Slowest relaxation of a stirred mixture of 3 species

N particles react by
A + B ⇌ A + C, k = 4 forward, 2 back
2B ⇌ 2C, k = 4 forward, 1 back
at rates k·nn′/N, or k·n(n − 1)/N for like reactants. Bound the master equation's least nonzero decay rate Δ, over all compositions, as N → ∞.

All bounds are rounded outwards (lower ones down, upper ones up). The percentage width comes from the printed bounds.

Write dp/dt = −Hp/N. Detailed balance holds at A:B:C = 3:1:2, so H is similar to a sum of positive terms hᵢⱼ, one for each pair of particles. It conserves n(B) + n(C). Two particles: H = [[4,−2], [−4,2]] on AB,AC; H = [[8,−2], [−8,2]] on BB,CC; and H = 0 on any other pair. So a pair term has norm 10.

Upper bounds. The fractions obey a′ = 0, b′ = −4ab + 2ac − 8b² + 2c², c′ = 4ab − 2ac + 8b² − 2c². Near an equilibrium, linear observables are eigenfunctions up to an error of order 1/√N, so each nonzero eigenvalue x of the linearized dynamics is at least Δ. Among the species present, its matrix is minus the Jacobian. For absent species it is instead minus the rate matrix of one such particle in that background, which counts as lost when a reaction leaves two of them. A search for equilibria with low x gave these examples. By composition A:B:C,
1:0:0 has [[0,0,0], [0,4,−2], [0,−4,2]], x²(x − 6) = 0, so Δ ≤ 6.
0:1:2 has [[0,0,0], [0,16,−8], [0,−16,8]]/3, x²(x − 8) = 0, so Δ ≤ 8.
18:1:2 has [[0,0,0], [0,88,−44], [0,−88,44]]/21, x²(7x − 44) = 0, so Δ ≤ 44/7.
3:1:2 has [[0,0,0], [0,14,−7], [0,−14,7]]/3, x²(x − 7) = 0, so Δ ≤ 7.
3:2:4 has [[0,0,0], [0,44,−22], [0,−44,22]]/9, x²(3x − 22) = 0, so Δ ≤ 22/3.

Lower bounds. H² sums products of pair terms that coincide (≥ 0), share one particle (T) or are disjoint (R ≥ 0). If T + tR ≥ κH for n particles and some fixed t, averaging over the n-subsets of N particles gives T + tR(n − 3)/(N − 3) ≥ κH(N − 2)/(n − 2). For large N the left side is at most H², so Δ ≥ κ/(n − 2). For n = 3, κ is the least generalized eigenvalue away from the zero mode. On the classes of connected states on which H acts:
AAB,AAC: H = [[8,−4], [−8,4]], T = [[48,−24], [−48,24]], κ = 6
ABB,ABC,ACC: H = [[16,−2,−2], [−8,6,−4], [−8,−4,6]], T = [[160,−24,−16], [−96,32,−8], [−64,−8,24]], 5κ² − 68κ + 176 = 0, κ = (34 − 2√69)/5
BBB,BCC: H = [[24,−2], [−24,2]], T = [[384,−32], [−384,32]], κ = 16
BBC,CCC: H = [[8,−6], [−8,6]], T = [[32,−24], [−32,24]], κ = 4
So Δ ≥ 3.47.
For n = 4, t = 1, κ is the least generalized eigenvalue away from the zero mode. On the classes of connected states on which H acts:
AAAB,AAAC: H = [[12,−6], [−12,6]], T + R = [[144,−72], [−144,72]], κ = 12
AABB,AABC,AACC: H = [[24,−4,−2], [−16,12,−8], [−8,−8,10]], T + R = [[480,−104,−16], [−416,200,−96], [−64,−96,112]], 7κ² − 226κ + 1648 = 0, κ = (113 − 3√137)/7
ABBB,ABBC,ABCC,ACCC: H = [[36,−2,−2,0], [−12,18,−4,−6], [−24,−8,10,−6], [0,−8,−4,12]], T + R = [[1056,−80,−64,24], [−480,288,−40,−96], [−768,−80,136,−48], [192,−128,−32,120]], 5κ³ − 263κ² + 3988κ − 17824 = 0, κ = 8.274
BBBB,BBCC,CCCC: H = [[48,−2,0], [−48,10,−12], [0,−8,12]], T + R = [[1920,−96,24], [−2304,192,−144], [384,−96,120]], κ² − 50κ + 384 = 0, κ = 25 − √241
BBBC,BCCC: H = [[24,−6], [−24,6]], T + R = [[480,−120], [−480,120]], κ = 20
So Δ ≥ 4.13.

Lower bounds on Δ as n grows. Knabe's version uses only the n-particle gap ε and the pair term's norm, and the other columns are κ/(n − 2):
n | largest matrix | gap ε of H ≥ | Knabe (ε − 10)/(n − 2) | t = 0 | t = 1 | t = 100 | seconds
3 | 3 | 10 | none | 3.47 | 3.47 | 3.47 | 0.03
4 | 4 | 14.91 | 2.455 | 18/5 | 4.13 | 5.05 | 0.04
5 | 5 | 20.33 | 3.44 | 3.69 | 4.62 | 5.30 | 0.05
7 | 7 | 31.3 | 4.26 | 3.81 | 5.03 | 5.32 | 0.06
10 | 10 | 47.43 | 4.67 | 3.91 | 5.17 | 5.33 | 0.08
15 | 15 | 74.15 | 4.93 | 3.96 | 5.24 | 5.33 | 0.1
25 | 25 | 127.5 | 5.10 | 3.99 | 5.28 | 5.33 | 0.2

So 5.33 ≤ Δ ≤ 6, a width of 11% of the upper bound. A worst state (uncertified) at n = 25, t = 100 has mean composition 4:32:64%, against 100:0:0% for the best equilibrium above.